The 1sσ level of NeF¹⁸⁺ at R = 0.3 bohr

An electron in ℝ³ has H = −½Δ − 10/r_A − 9/r_B in atomic units, with A and B fixed 0.3 apart. In ξ = (r_A+r_B)/0.3 and η = (r_B−r_A)/0.3, 1sσ has axial angular momentum m = 0, no node in ξ and no node in η. We enclose the 1sσ eigenvalue E.

Bounds are rounded outwards (lower ones down, upper ones up). Gaps and percentages come from the printed numbers, unless stated otherwise.

At R = 0 the level is the 1s state of charge 19, at −361/2. At large R, 1sσ becomes A's n = 1 parabolic state with n₁ = 0, n₂ = 0, at −50. The multipole series −50 − 9/R estimates −80.0, without proof.

With E = −(200/9)p², 2r_Ar_B(H−E) splits into
X = −∂(ξ²−1)∂ + p²(ξ²−1) − 5.7ξ on ξ > 1 and Y = −∂(1−η²)∂ + p²(1−η²) − 0.3η on |η| < 1.
Let α be X's lowest eigenvalue, and β Y's lowest. Both grow with p, and they cancel at the p of 1sσ. So any p and λ with α ≥ λ ≥ −β prove E ≥ −(200/9)p², and the reverse inequalities prove the reverse.

For a lower bound take p = 1.98 and λ = −2.23, and put ν = 5.7/2p = 95/66 and x = 3.96(ξ−1). Expand in Laguerre functions, f = e^(−x/2) Σ cₖLₖ(x). X is the diagonal 7.92(k+1/2) − ν(ν−1) − 5.7, plus D†D with D = x d/dx + x/2 − 29/66. D†D is a sum of squares that link neighbouring k. Dropping the squares that reach k ≥ 2 can only lower X + 2.23. It leaves a diagonal tail ≥ 15.6 and this form, exact in the proof and rounded here:
−0.1425c₀² + 7.778c₁² + (0.4394c₀ + c₁)².
Gaussian elimination, here and below on the exact form, gives the pivots 0.0506 (c₀), 4.96 (c₁). Each negative one counts an eigenvalue under λ, and with no negative pivot, α ≥ −2.23.

On series Σ (2l+1)uₗPₗ(η) of Legendre polynomials, Y − 2.23 has the form Σ [(2l+1)(l²+l−2.53)uₗ² + 0.3(l+1)(uₗ−uₗ₊₁)² + 3.9204(l+1)(l+2)(uₗ−uₗ₊₂)²/(2l+3)]. Dropping the squares that reach l ≥ 4 leaves a tail ≥ 17.47 and this symmetric 4×4 band matrix:
l | diagonal | to l+1 | to l+2 | pivot
0 | 0.3836 | −0.3 | −2.614 | 0.384
1 | 4.014 | −0.6 | −4.704 | 3.78
2 | 21.46 | −0.9 | – | 1.81
3 | 71.89 | – | – | 56.3
With no negative pivot, β ≥ 2.23 and E ≥ −(200/9)(1.98)² ≥ −87.2.

For an upper bound keep every square, but set the coefficients with k ≥ 2 or l ≥ 4 to zero, which can only raise α and β. At p = 1.95, λ = −2.28 and ν = 19/13, X + 2.28 gives
−0.1946c₀² + 7.605c₁² + (0.4615c₀ + c₁)² + (−0.5385c₁)²,
which is about −0.42 at (c₀, c₁) = (14, −1), so α < −2.28. Y − 2.28 gives Σ [(2l+1)(l²+l−2.58)uₗ² + 0.3(l+1)(uₗ−uₗ₊₁)² + 3.8025(l+1)(l+2)(uₗ−uₗ₊₂)²/(2l+3)], which is about −0.20 at (u₀, u₁, u₂, u₃) = (9, 1, 1, 0). So β < 2.28 and E < −84.5.

Keeping N Laguerre and L Legendre terms, and tuning p, gives these bounds on E. The spreads are the distances between the two bounds on α, and on β, at the true p.
N | L | α spread | β spread | lower | upper | gap/(−E) | time
0 | 0 | – | – | −198 | none | – | 10 ms
2 | 2 | 0.0008 | 3 | −182 | −81 | 119% | 9 ms
2 | 4 | 0.0008 | 0.07 | −86.2 | −84.8 | 1.6% | 7 ms
2 | 6 | 0.0008 | 0.0001 | −84.895 | −84.878 | 0.020% | 8 ms
3 | 8 | 2×10⁻⁵ | 7×10⁻⁸ | −84.88118 | −84.88086 | 0.00038% | 8 ms
4 | 8 | 8×10⁻⁷ | 7×10⁻⁸ | −84.880944 | −84.880928 | 1.9×10⁻⁵% | 7 ms
5 | 8 | 5×10⁻⁸ | 7×10⁻⁸ | −84.8809338 | −84.8809317 | 2.5×10⁻⁶% | 7 ms
The first row, with no squares, solves 2p + 2.85/p − 8.1225/p² = 6. With long cuts but one whole group of squares omitted, the bound is −182 without p²(1−η²) (114% too low), −89.7 without 0.3(1−η) (5.7% too low) and −87.9 without D†D (3.6% too low). The estimate −80.0 was 5.8% too high.

Uncertified, the eigenfunctions of X and Y for 1sσ have ⟨ξ⟩ = 1.283, ⟨ξ²⟩ = 1.726, ⟨η⟩ = 0.232 and ⟨η²⟩ = 0.470. So ⟨1/r_A⟩ = (20/3)(1.283 + 0.232)/(1.726 − 0.470) = 8.04, ⟨1/r_B⟩ = (20/3)(1.283 − 0.232)/(1.726 − 0.470) = 5.58. Their unrounded values give ⟨−½Δ⟩ = 45.8 and, by the virial theorem, dE/dR = 130.

Changing B's charge at R = 0.3, cuts that reach a gap of 0.01% before rounding give:
Z_B | p | N | L | E
0 | 1.5 | 1 | 6 | [−50.002, −49.999]
2.25 | 1.6 | 2 | 6 | [−57.577, −57.570]
4.5 | 1.7 | 3 | 6 | [−65.539, −65.536]
6.75 | 1.8 | 3 | 6 | [−74.247, −74.244]
9 | 2.0 | 3 | 6 | [−84.884, −84.880]